A quadrilateral in the magnetic field B = 2

The vertices are (1, 0), (6, 3), (4, 5) and (0, 2). Bound the lowest eigenvalue λ₁ of the continuum (−i∇ − A)², with curl A = B and hard walls.

Bounds, including that on |A|, are rounded outwards (lower ones down, upper ones up). Percentages come from the printed bounds.

The flux is 2×13.5/2π = 4.30 quanta. Take A = B(0.3x − 0.6y + 0.7, 0.4x − 0.3y − 0.5).

corner | A/B | squared
(1, 0) | (1, −0.1) | 1.01
(6, 3) | (0.7, 1) | 1.49
(4, 5) | (−1.1, −0.4) | 1.37
(0, 2) | (−0.5, −1.1) | 1.46

So |A| ≤ 1.23B, and by the triangle inequality no √λₙ moves faster than 1.23 per unit of B. If the bound so carried for level n exceeds Ritz value n − 1, Lehmann–Goerisch restores tight lower bounds below n. Each step thus spends at least one level. At B = 0, where Lehmann–Goerisch starts the chain from Liu's bound on a higher level, 1.9186 ≤ λ₁ ≤ 1.9187. Each row carries one bound to the next field, checks it against the Ritz value below it, and encloses λ₁ there.

at the old B | new B | carried bound | Ritz | λ₁
λ₂₈ ≥ 31.55 | 0.02 | (√31.55 − 0.0246)² ≥ 31.27 | λ₂₇ ≤ 30.65 | 1.918 to 1.919
λ₂₇ ≥ 30.18 | 0.06 | (√30.18 − 0.0492)² ≥ 29.64 | λ₂₆ ≤ 29.18 | 1.919 to 1.920
λ₂₄ ≥ 28.19 | 0.1 | (√28.19 − 0.0492)² ≥ 27.66 | λ₂₃ ≤ 26.78 | 1.920 to 1.921
λ₂₂ ≥ 26.01 | 0.22 | (√26.01 − 0.1476)² ≥ 24.52 | λ₂₁ ≤ 24.10 | 1.926 to 1.927
λ₂₀ ≥ 23.69 | 0.26 | (√23.69 − 0.0492)² ≥ 23.21 | λ₁₉ ≤ 23.01 | 1.929 to 1.930
λ₁₉ ≥ 22.79 | 0.3 | (√22.79 − 0.0492)² ≥ 22.32 | λ₁₈ ≤ 22.10 | 1.933 to 1.934
λ₁₈ ≥ 21.96 | 0.42 | (√21.96 − 0.1476)² ≥ 20.59 | λ₁₇ ≤ 20.28 | 1.947 to 1.948
λ₁₇ ≥ 20.18 | 0.5 | (√20.18 − 0.0984)² ≥ 19.30 | λ₁₆ ≤ 19.06 | 1.959 to 1.960
λ₁₆ ≥ 18.99 | 0.58 | (√18.99 − 0.0984)² ≥ 18.14 | λ₁₅ ≤ 17.86 | 1.973 to 1.974
λ₁₅ ≥ 17.78 | 0.64 | (√17.78 − 0.0738)² ≥ 17.16 | λ₁₄ ≤ 17.08 | 1.985 to 1.986
λ₁₄ ≥ 16.98 | 0.7 | (√16.98 − 0.0738)² ≥ 16.37 | λ₁₃ ≤ 16.15 | 1.998 to 1.999
λ₁₃ ≥ 16.07 | 0.78 | (√16.07 − 0.0984)² ≥ 15.29 | λ₁₂ ≤ 15.20 | 2.018 to 2.019
λ₁₂ ≥ 15.13 | 0.86 | (√15.13 − 0.0984)² ≥ 14.37 | λ₁₁ ≤ 14.25 | 2.039 to 2.040
λ₁₁ ≥ 14.19 | 0.98 | (√14.19 − 0.1476)² ≥ 13.09 | λ₁₀ ≤ 12.95 | 2.075 to 2.076
λ₁₀ ≥ 12.92 | 1.08 | (√12.92 − 0.123)² ≥ 12.05 | λ₉ ≤ 11.89 | 2.108 to 2.109
λ₉ ≥ 11.87 | 1.26 | (√11.87 − 0.2214)² ≥ 10.39 | λ₈ ≤ 10.25 | 2.175 to 2.176
λ₈ ≥ 10.24 | 1.4 | (√10.24 − 0.1722)² ≥ 9.167 | λ₇ ≤ 9.108 | 2.233 to 2.234
λ₇ ≥ 9.097 | 1.52 | (√9.097 − 0.1476)² ≥ 8.228 | λ₆ ≤ 8.168 | 2.288 to 2.289
λ₆ ≥ 8.159 | 1.58 | (√8.159 − 0.0738)² ≥ 7.742 | λ₅ ≤ 7.640 | 2.317 to 2.318
λ₅ ≥ 7.636 | 1.84 | (√7.636 − 0.3198)² ≥ 5.970 | λ₄ ≤ 5.874 | 2.453 to 2.454
λ₄ ≥ 5.871 | 2 | (√5.871 − 0.1968)² ≥ 4.956 | λ₃ ≤ 4.293 | 2.54511 to 2.54513

After 21 steps with 706 quintic functions (5.7 s), 2.54511 ≤ λ₁ ≤ 2.54513, a width of 0.0032% of the magnetic shift, which is about 2.54513 − 1.9186 = 0.62653. Also 3.212 ≤ λ₂ ≤ 3.213 and 4.291 ≤ λ₃ ≤ 4.293. The Landau bound λ₁ ≥ B reaches 79% of λ₁, and the diamagnetic bound, which is the field-free 1.9186, reaches 75%. Uncertified, the field-free state has the position covariance C ≈ [0.7013, 0.3263; 0.3263, 0.4230], so its shift B² det C/tr C ≈ 0.677 in the best linear gauge is 1.08 times the true one.